From DQG towards DQG+T1+T2, one inequality at a time: NO²⁺ at 1.3 Å, (5e, 6o)

The bond is stretched from 1.07 to 1.3 Å. H is the Coulomb Hamiltonian of 5 electrons in the 6 natural orbitals of a ²B₂ CASSCF/cc-pVDZ solution, with 4 inner orbitals (4 a₁) kept full. This finite model is defined by its integrals in double precision, and its lower bounds say nothing about the continuum.

Orbitals (C2v labels; main atomic weights):
1 (a₁): σ; O 2p 54%, N 2p 43%
2 (b₁): π; O 2p 63%, N 2p 35%
3 (b₂): π; O 2p 79%, N 2p 19%
4 (b₁): π*; N 2p 62%, O 2p 34%
5 (a₁): σ*; N 2p 44%, O 2p 32%
6 (b₂): π*; N 2p 76%, O 2p 17%

The determinant Φ with occupations |221000⟩ and unpaired spins up lies at −127.7948 hartree. E is H's lowest doublet eigenvalue, in millihartree (mEh) from there, and −E will be called the correlation energy. Starting from the DQG lower bound, how much does each short violated inequality of type T1 or T2 buy?

Energy bounds are rounded outwards (lower ones down, upper ones up). The gaps and percentages that follow come from the printed numbers.

⟨H⟩ is linear in the one- and two-electron density matrices (the moments), so its minimum under conditions that every state obeys is a lower bound, here certified in interval arithmetic. The minimizing moments are called the optimum. With annihilators a, occupations n = a†a and their total N, ⟨B†B⟩ ≥ 0 for any linear combination B of monomials aa (D), a†a† (Q) or a†a (G). For aaa (T1) or a†aa (T2), the three-electron terms cancel in ⟨B†B + BB†⟩ ≥ 0. With S_z = S = 1/2, the sum rules are ⟨X(N↑ − 3)⟩ = ⟨X(N↓ − 2)⟩ = ⟨XS₊⟩ = 0 for X = 1 or a†a.

Full CI (54 ²B₂ functions) gives a state Ψ with the leading weights |221000⟩ 0.884, |201200⟩ 0.044, |210101⟩ 0.019, |111110⟩ 0.018, |211100⟩ 0.0097, |021020⟩ 0.0084 and occupations 1.948, 1.851, 0.969, 0.147, 0.052, 0.033. Another doublet lies only about 4.6 mEh higher, so an optimum may resemble a mixture of states more than Ψ. Ψ proves E ≤ −182.570 and is numerically exact, so a lower bound's gap to that is its own slack. DQG gives E ≥ −197.01, a gap of 7.9% of the correlation energy, and DQG+T1+T2 gives E ≥ −183.999 (0.78%, in 1.3 s). Each step below finds a few monomials that expose a violation in the last optimum, imposes the condition on all their combinations (a small block of its matrix), and minimizes again. Progress is given as a share of the way from DQG to DQG+T1+T2. Moments are uncertified, and those of the DQG optimum include the occupations 1.930, 1.547, 1.249, 0.129, 0.060, 0.085.

Step 1. The optimum violates T2 on orbitals 2, 3 [π] and 4 [π*]. For B = a†₃↓a₄↑a₂↑ (braces are anticommutators), {B†, B} = n₂↑(1−n₃↓)n₄↑ + (1−n₂↑)n₃↓(1−n₄↑) = n₃↓ − n₂↑n₃↓ + n₂↑n₄↑ − n₃↓n₄↑ has the mean 0.003 in Ψ, but −0.008 in that optimum. Then E ≥ −196.92, up by 0.09, and 0.7% of the way.

Step 2. The optimum violates T2 on orbitals 1 [σ], 2 [π] and 5 [σ*]. For B = a†₂↑a₅↓a₁↓, {B†, B} = n₁↓(1−n₂↑)n₅↓ + (1−n₁↓)n₂↑(1−n₅↓) = n₂↑ − n₁↓n₂↑ + n₁↓n₅↓ − n₂↑n₅↓ has the mean 0.002 in Ψ, but −0.005 in that optimum. Then E ≥ −196.86, up by 0.06, and 1.2% of the way.

Step 3. The optimum violates T2 on orbitals 2, 3 [π] and 4, 6 [π*]. Take B₁ = a†₄↓a₆↑a₃↓ and B₂ = a†₂↑a₆↑a₃↑.
rounded mean of | Ψ | after step 2
{B₁†, B₁} = n₃↓(1−n₄↓)n₆↑ + (1−n₃↓)n₄↓(1−n₆↑) = n₄↓ − n₃↓n₄↓ + n₃↓n₆↑ − n₄↓n₆↑ | 0.0581 | 0.0524
{B₂†, B₂} = (1−n₂↑)n₃↑n₆↑ + n₂↑(1−n₃↑)(1−n₆↑) | 0.0096 | −0.0005
{B₁†, B₂} = [n₆↑ + (1−n₆↑)]a†₂↑a†₃↓a₄↓a₃↑ = a†₂↑a†₃↓a₄↓a₃↑ | −0.0177 | −0.0167
The last column's −0.0005 for B₂ is already impossible, and the cross term makes it worse. For B = B₁ + 2B₂, ⟨B†B + BB†⟩ = 0.0524 − 4×0.0005 − 4×0.0167 = −0.0164, against 0.0257 in Ψ. Then E ≥ −196.75, up by 0.11, and 2.0% of the way.

Step 4. The optimum violates T1 on orbitals 3 [π] and 6 [π*]. Take B₁ = a₆↓a₆↑a₃↑ and B₂ = a₆↑a₃↓a₃↑.
rounded mean of | Ψ | after step 3
{B₁†, B₁} = n₃↑n₆↑n₆↓ + (1−n₃↑)(1−n₆↑)(1−n₆↓) = 1 − n₃↑ − n₆↑ − n₆↓ + n₃↑n₆↑ + n₃↑n₆↓ + n₆↑n₆↓ | 0.0077 | 0.0021
{B₂†, B₂} = n₃↑n₃↓n₆↑ + (1−n₃↑)(1−n₃↓)(1−n₆↑) | 0.0022 | −0.0012
{B₁†, B₂} = −[n₃↑n₆↑ − (1−n₃↑)(1−n₆↑)]a†₆↓a₃↓ = (1 − n₃↑ − n₆↑)a†₆↓a₃↓ | −0.0028 | −0.0042
The last column's −0.0012 for B₂ is already impossible, and the cross term makes it worse. For B = B₁ + B₂, ⟨B†B + BB†⟩ = 0.0021 − 0.0012 − 2×0.0042 = −0.0075, against 0.0043 in Ψ. Then E ≥ −196.67, up by 0.08, and 2.6% of the way.

Step 5. The optimum violates T1 on orbitals 1 [σ], 3 [π] and 5 [σ*]. For B = a₅↑a₃↑a₁↑, {B†, B} = n₁↑n₃↑n₅↑ + (1−n₁↑)(1−n₃↑)(1−n₅↑) = 1 − n₁↑ − n₃↑ − n₅↑ + n₁↑n₃↑ + n₁↑n₅↑ + n₃↑n₅↑ has the mean 0.001 in Ψ, but −0.003 in that optimum. Then E ≥ −196.60, up by 0.07, and 3.2% of the way.

Step 6. The optimum violates T1 on orbitals 2, 3 [π] and 4, 6 [π*]. Take B₁ = a₆↑a₄↑a₂↓, B₂ = a₆↑a₂↓a₂↑ and B₃ = a₄↑a₃↑a₂↓.
rounded mean of | Ψ | after step 5
{B₁†, B₁} = n₂↓n₄↑n₆↑ + (1−n₂↓)(1−n₄↑)(1−n₆↑) = 1 − n₂↓ − n₄↑ − n₆↑ + n₂↓n₄↑ + n₂↓n₆↑ + n₄↑n₆↑ | 0.017 | 0.317
{B₂†, B₂} = n₂↑n₂↓n₆↑ + (1−n₂↑)(1−n₂↓)(1−n₆↑) | 0.055 | 0.060
{B₃†, B₃} = n₂↓n₃↑n₄↑ + (1−n₂↓)(1−n₃↑)(1−n₄↑) | 0.022 | 0.025
{B₁†, B₂} = −[n₂↓n₆↑ − (1−n₂↓)(1−n₆↑)]a†₄↑a₂↑ = (1 − n₂↓ − n₆↑)a†₄↑a₂↑ | 0.010 | 0.051
{B₁†, B₃} = −[n₂↓n₄↑ − (1−n₂↓)(1−n₄↑)]a†₆↑a₃↑ = (1 − n₂↓ − n₄↑)a†₆↑a₃↑ | −0.008 | 0.031
{B₂†, B₃} = −[n₂↓ + (1−n₂↓)]a†₂↑a†₆↑a₄↑a₃↑ = −a†₂↑a†₆↑a₄↑a₃↑ | −0.031 | −0.034
For B = B₁ − 3B₂ − 4B₃, the last column gives ⟨B†B + BB†⟩ = 0.317 + 9×0.060 + 16×0.025 − 6×0.051 − 8×0.031 − 24×0.034 = −0.113, against 0.124 in Ψ. Then E ≥ −196.45, up by 0.15, and 4.3% of the way.

Step 7. The optimum violates T1 on orbitals 1 [σ], 2 [π], 4 [π*] and 5 [σ*]. Take B₁ = a₅↓a₂↑a₁↑ and B₂ = a₄↑a₂↓a₂↑.
rounded mean of | Ψ | after step 6
{B₁†, B₁} = n₁↑n₂↑n₅↓ + (1−n₁↑)(1−n₂↑)(1−n₅↓) = 1 − n₁↑ − n₂↑ − n₅↓ + n₁↑n₂↑ + n₁↑n₅↓ + n₂↑n₅↓ | 0.0106 | 0.0109
{B₂†, B₂} = n₂↑n₂↓n₄↑ + (1−n₂↑)(1−n₂↓)(1−n₄↑) | 0.0016 | −0.0008
{B₁†, B₂} = −[n₂↑ + (1−n₂↑)]a†₁↑a†₅↓a₄↑a₂↓ = −a†₁↑a†₅↓a₄↑a₂↓ | 0.0016 | 0.0060
The last column's −0.0008 for B₂ is already impossible, and the cross term makes it worse. For B = B₁ − 2B₂, ⟨B†B + BB†⟩ = 0.0109 − 4×0.0008 − 4×0.0060 = −0.0163, against 0.0106 in Ψ. Then E ≥ −196.40, up by 0.05, and 4.7% of the way.

Step 8. The optimum violates T2 on orbitals 1 [σ], 2 [π], 4 [π*] and 5 [σ*]. Take B₁ = a†₄↓a₅↑a₂↑ and B₂ = a†₅↓a₅↑a₁↑.
rounded mean of | Ψ | after step 7
{B₁†, B₁} = n₂↑(1−n₄↓)n₅↑ + (1−n₂↑)n₄↓(1−n₅↑) = n₄↓ − n₂↑n₄↓ + n₂↑n₅↑ − n₄↓n₅↑ | 0.0588 | 0.0538
{B₂†, B₂} = n₁↑n₅↑(1−n₅↓) + (1−n₁↑)(1−n₅↑)n₅↓ | 0.0027 | −0.0006
{B₁†, B₂} = −[n₅↑ + (1−n₅↑)]a†₂↑a†₅↓a₄↓a₁↑ = −a†₂↑a†₅↓a₄↓a₁↑ | −0.0091 | −0.0104
The last column's −0.0006 for B₂ is already impossible, and the cross term makes it worse. For B = B₁ + 4B₂, ⟨B†B + BB†⟩ = 0.0538 − 16×0.0006 − 8×0.0104 = −0.0390, against 0.0292 in Ψ. Then E ≥ −196.23, up by 0.17, and 6.0% of the way.

Some later steps, taken in the same way:
step | type | the block's lowest eigenvalue | E ≥ | of the way | gap over −E
10 | T1 | −0.0036 | −196.09 | 7.1% | 7.4%
15 | T1 | −0.0021 | −195.64 | 11% | 7.2%
20 | T2 | −0.0017 | −195.53 | 11% | 7.1%
30 | T2 | −0.0019 | −195.09 | 15% | 6.9%
40 | T2 | −0.0027 | −194.31 | 21% | 6.4%

At step 10, withdrawing the block of step 1, 2, 3, 4, 5, 6, 7 or 8 would cost under 0.01, 0.07, 0.02, 0.04, 0.03, 0.20, 0.05 or 0.15 mEh. After step 40, the whole matrices still have an eigenvalue of −0.0083 in T1 and −0.011 in T2.